Quantum bond vibrations in a C₁₈H₁₄⁻ skeleton with two five-membered rings and one six-membered ring

In a Su–Schrieffer–Heeger model without Coulomb terms, 19 π electrons in all, each of spin ½, move on 18 carbon atoms, bonded along 1–2–3–4–5–6–7–8–9–10–6, 5–18–17–16–7, 9–11–12–13–14–15–11. The one-electron matrix h has −t on each of the 20 bonds, and each t is the coordinate of its own untruncated oscillator, with the potential (t − 1)²/κ and the quantum ω. In units of an unstrained bond's hopping, κ = 1 and ω = 0.1. Enclose the ground energy E, counted from the free oscillators' zero-point energy.

Bounds are rounded outwards (lower ones down, upper ones up), and both terms of a bond's energy are rounded so as to lower it. The tables' gaps come from the printed numbers.

At t = 1, det(x + h) = (x − 1)(x² + x − 1)(x¹⁵ − 18x¹³ − x¹² + 127x¹¹ + 12x¹⁰ − 448x⁹ − 51x⁸ + 834x⁷ + 88x⁶ − 788x⁵ − 42x⁴ + 325x³ − 22x² − 40x + 7). The occupied Hückel levels are −2.457, −2.128, −1.768, −1.529, −1.281, −1.000, −0.645, −0.618, −0.337, −0.231, the last singly, which before rounding give −23.760. A Lewis structure that doubles 1–2, 3–4, 5–18, 6–10, 7–8, 9–11, 12–13, 14–15, at t = 2, gives E ≤ −8·3 = −24.

At any geometry the electrons' energy is at least −tr|X| + μ, with X = h − μ, and tr|X| ≤ tr(A + XA⁻¹X)/2 for every matrix A > 0. That is quadratic in the t's, so H lies above a set of softened harmonic oscillators. For μ = 0 and a diagonal A, each atom adds −A/2. A bond gains −ct², with c the mean of 1/A on its two atoms, and its ground energy is −c/(1 − κc) + (ω/2)(√(1 − κc) − 1).
A = 2.5, as in McClelland's bound, gives E ≥ −18·1.25 − 20(0.6667 + 0.0113) = −36.06. Better, take A = 1.9 on the one atom with one bond, 2.4 on the twelve atoms with two bonds and 2.8 on the five atoms with three bonds:
one bond of type 1–2: c = 215/456, 1 − κc = 241/456, energy −0.8922 − 0.0137
seven bonds of type 2–2: c = 5/12, 1 − κc = 7/12, energy −0.7143 − 0.0119
nine bonds of type 2–3: c = 65/168, 1 − κc = 103/168, energy −0.6311 − 0.0109
three bonds of type 3–3: c = 5/14, 1 − κc = 9/14, energy −0.5556 − 0.01
So E ≥ −(1·1.9 + 12·2.4 + 5·2.8)/2 − 1·0.9059 − 7·0.7262 − 9·0.642 − 3·0.5656 = −35.8141.

From above, relaxing the bonds to t = 1 + κp, with p the bond order, moves the levels to −3.80, −3.39, −2.86, −2.51, −2.06, −1.53, −1.22, −1.04, −0.65, −0.36, at an elastic cost of 7.408. From the unrounded levels, that determinant gives E ≤ −31.089, and mixing in states with one phonon and one electron–hole pair gives E ≤ −31.176 (30 ms). The tables give upper minus lower bound relative to the upper bound's gain over Hückel, here 7.416. The choice A = |X|, with μ at the Fermi level, makes the inequality exact at one geometry, but here μ lies on the half-filled level, so |X| is singular. The first two rows are worked above, and the last bound is a separate certificate with a full matrix A.
A | E ≥ | gap
a number | −36.06 | 66%
by number of bonds | −35.8141 | 63%
optimized (60 ms) | −31.842 | 9.0%

The optimized A leaves frequencies of 0.16 to 0.80 times ω. Against the determinant it loses 0.753, 41% of that in the potential's minimum and 59% in zero-point energy, while the phonon admixture gains 0.087. Uncertified:
bonds | relaxed t | mean t in the lower bound
1–2 | 1.92 | 1.92
2–3 | 1.38 | 1.37
3–4 | 1.83 | 1.84
4–5 | 1.43 | 1.40
5–6 | 1.53 | 1.50
5–18 | 1.57 | 1.64
6–7 | 1.48 | 1.46
6–10 | 1.58 | 1.58
7–8 | 1.43 | 1.53
7–16 | 1.66 | 1.56
8–9 | 1.71 | 1.60
9–10 | 1.54 | 1.56
9–11 | 1.31 | 1.37
11–12, 11–15 | 1.61 | 1.56
12–13, 14–15 | 1.66 | 1.68
13–14 | 1.63 | 1.58
16–17 | 1.59 | 1.68
17–18 | 1.71 | 1.62

one change | range of relaxed t | E ≥, optimized A | E ≤ | gap
ω = 0.03 | as above | −31.517 | −31.117 | 5.4%
ω = 0.3 | as above | −32.638 | −31.321 | 17%
ω = 0.5 | as above | −33.330 | −31.442 | 25%
ω = 1 | as above | −34.876 | −31.682 | 40%
κ = 0.1 | 1.04 to 1.08 | −24.623 | −24.499 | 17%
κ = 0.2 | 1.07 to 1.17 | −25.439 | −25.238 | 14%
κ = 0.3 | 1.11 to 1.26 | −26.245 | −25.978 | 12%
κ = 1.2 | 1.36 to 2.11 | −33.448 | −32.670 | 8.7%
κ = 1.5 | 1.46 to 2.43 | −35.873 | −34.945 | 8.3%